Sturmian bounds for H₆⁵⁺ as a piece of the diamond lattice

Nuclei 1–6, each of charge 1, are fixed at (0,2,1), (1,1,0), (1,3,2), (2,0,1), (3,1,2) and (4,2,1), in units of 2/√3. An electron in ℝ³, at distances r₁, …, r₆ from them, has H = −½Δ − 1/r₁ − … − 1/r₆ in atomic units. We enclose its ground energy E.

Bounds are rounded outwards (lower ones down, upper ones up), and the ratios Mv/v up for E's lower bound and down for its upper one. Gaps and percentages of −E come from the printed bounds.

The point group is C₁, and no two sites are equivalent. The table gives the distances Rᵢⱼ, the potential of the other charges Zⱼ, and ⟨H⟩ (rounded up) in each nucleus's own 1s orbital. Distances, overlaps and matrices are shown rounded, but used unrounded.
site | to 1 | to 2 | to 3 | to 4 | to 5 | to 6 | Σ Zⱼ/Rᵢⱼ | 1s energy
1 | 0 | 2 | 2 | 3.27 | 3.83 | 4.62 | 1.78 | −2.22
2 | 2 | 0 | 3.27 | 2 | 3.27 | 3.83 | 1.87 | −2.31
3 | 2 | 3.27 | 0 | 3.83 | 3.27 | 3.83 | 1.63 | −2.10
4 | 3.27 | 2 | 3.83 | 0 | 2 | 3.27 | 1.87 | −2.31
5 | 3.83 | 3.27 | 3.27 | 2 | 0 | 2 | 1.87 | −2.31
6 | 4.62 | 3.83 | 3.83 | 3.27 | 2 | 0 | 1.54 | −2.01
Site 2 gives E ≤ −2.31, and merging all 6 units of charge gives E ≥ −18.

In the inner product of −½Δ + k²/2, k/rᵢ = Σₙ Pᵢₙ/n, where Pᵢₙ projects on the n² Sturmians of shell n about site i (hydrogen orbitals, all with exponent k). So H ≥ −k²/2 exactly when K = Σ ZᵢPᵢₙ/n is at most k (Birman–Schwinger). Past shell N, replacing 1/n by 1/(N+1) raises K and gives a lower bound on E, while replacing it by 0 gives an upper bound. As Σₙ Pᵢₙ = 1, either leaves a finite matrix.

For N = 1, K ≤ 3 + ½Σ ZᵢPᵢ₁, and that sum's nonzero eigenvalues are those of Mᵢⱼ = S(Rᵢⱼ)Zⱼ, with the overlap S(R) = (1+kR)e^(−kR). For a positive v, the top one lies between the least and greatest (Mv)ᵢ/vᵢ (Collatz–Wielandt). At k = 3.55, S(2) = 0.0067 and the rest are under 0.0005. With v = 1 the greatest ratio is 1.014. So K ≤ 3 + 1.014/2 ≤ 3.55, and E ≥ −6.30125.
For the upper bound, K ≥ Σ ZᵢPᵢ₁. At k = 1.45, S(2) = 0.215, S(3.27) = 0.050, S(3.83) = 0.025 and S(4.62) = 0.0095. Here are M and a v:
M | 1 | 2 | 3 | 4 | 5 | 6 | v | Mv/v
1 | 1 | 0.215 | 0.215 | 0.050 | 0.025 | 0.010 | 4 | 1.524
2 | 0.215 | 1 | 0.050 | 0.215 | 0.050 | 0.025 | 5 | 1.471
3 | 0.215 | 0.050 | 1 | 0.025 | 0.050 | 0.025 | 3 | 1.504
4 | 0.050 | 0.215 | 0.025 | 1 | 0.215 | 0.050 | 5 | 1.471
5 | 0.025 | 0.050 | 0.050 | 0.215 | 1 | 0.215 | 4 | 1.555
6 | 0.010 | 0.025 | 0.025 | 0.050 | 0.215 | 1 | 3 | 1.450
So K reaches 1.450 ≥ 1.45, and E ≤ −1.05125.

More shells, with k tuned, give these bounds in interval arithmetic.
N | functions | tail 6/(N+1) | lower | upper | gap/(−E) | time
1 | 6 | 3 | −6.15 | −1.08 | 193% | 20 ms
2 | 30 | 2 | −3.69 | −1.58 | 80% | 20 ms
3 | 84 | 3/2 | −2.93 | −2.06 | 33% | 30 ms
4 | 180 | 6/5 | −2.73 | −2.39 | 13% | 0.1 s
6 | 546 | 6/7 | −2.658 | −2.601 | 2.2% | 0.4 s
8 | 1224 | 2/3 | −2.646 | −2.624 | 0.84% | 2.8 s
9 | 1710 | 3/5 | −2.644 | −2.628 | 0.61% | 5.6 s
From N = 6 to 9 the gap falls like N^−3.1. The upper bound passes site 2's −2.31 by N = 4. An uncertified Ritz calculation in 294 Gaussians gives −2.638.

A cut only misprices the weight beyond it. Here, uncertified, are the N = 9 trial state's weights ⟨Pᵢₙ⟩ in percent, the Gaussians' ⟨1/rᵢ⟩ = −∂E/∂Zᵢ, and the same derivative of the N = 2 lower bound.
site | n=1 | 2 | 3 | 4 | 5 | 6 | n>6 | ⟨1/rᵢ⟩ | at N=2
1 | 8.9 | 16.4 | 23.9 | 23.6 | 15.3 | 6.9 | 5.0 | 0.494 | 1.14
2 | 19.0 | 26.9 | 26.7 | 16.8 | 6.5 | 1.8 | 2.3 | 0.658 | 1.30
3 | 3.4 | 8.9 | 19.8 | 28.6 | 24.0 | 9.3 | 6.0 | 0.392 | 0.929
4 | 20.7 | 29.1 | 27.2 | 14.8 | 4.8 | 1.6 | 1.8 | 0.686 | 1.30
5 | 14.5 | 21.4 | 24.8 | 20.7 | 11.5 | 3.8 | 3.3 | 0.578 | 1.14
6 | 2.3 | 7.3 | 18.4 | 27.3 | 23.7 | 12.5 | 8.5 | 0.366 | 0.919
So ⟨−½Δ⟩ ≈ −2.638 + 0.494 + 0.658 + 0.392 + 0.686 + 0.578 + 0.366 ≈ 0.54. Cutting only some sites from 6 shells to 2 drops the lower bound from −2.658 to −2.829 for {6} (6.5% of −E), −2.812 for {3} (5.9%), −2.789 for {1} (5.0%), −2.763 for {5} (4.0%), −2.729 for {2} (2.7%) and −2.718 for {4} (2.3%).

Taking one nucleus away, with the others fixed, releases its repulsion less the rise in E:
removed | N | new E | repulsion lost | net energy released
1 | 8 | [−2.272, −2.253] | [1.783, 1.784] | [1.392, 1.428]
2 | 8 | [−2.176, −2.154] | [1.873, 1.874] | [1.383, 1.422]
3 | 10 | [−2.2992, −2.2894] | [1.634, 1.635] | [1.279, 1.307]
4 | 10 | [−2.152, −2.140] | [1.873, 1.874] | [1.369, 1.398]
5 | 8 | [−2.233, −2.210] | [1.873, 1.874] | [1.439, 1.479]
6 | 10 | [−2.3223, −2.3130] | [1.544, 1.545] | [1.213, 1.240]
Losing nucleus 5 provably releases most among these.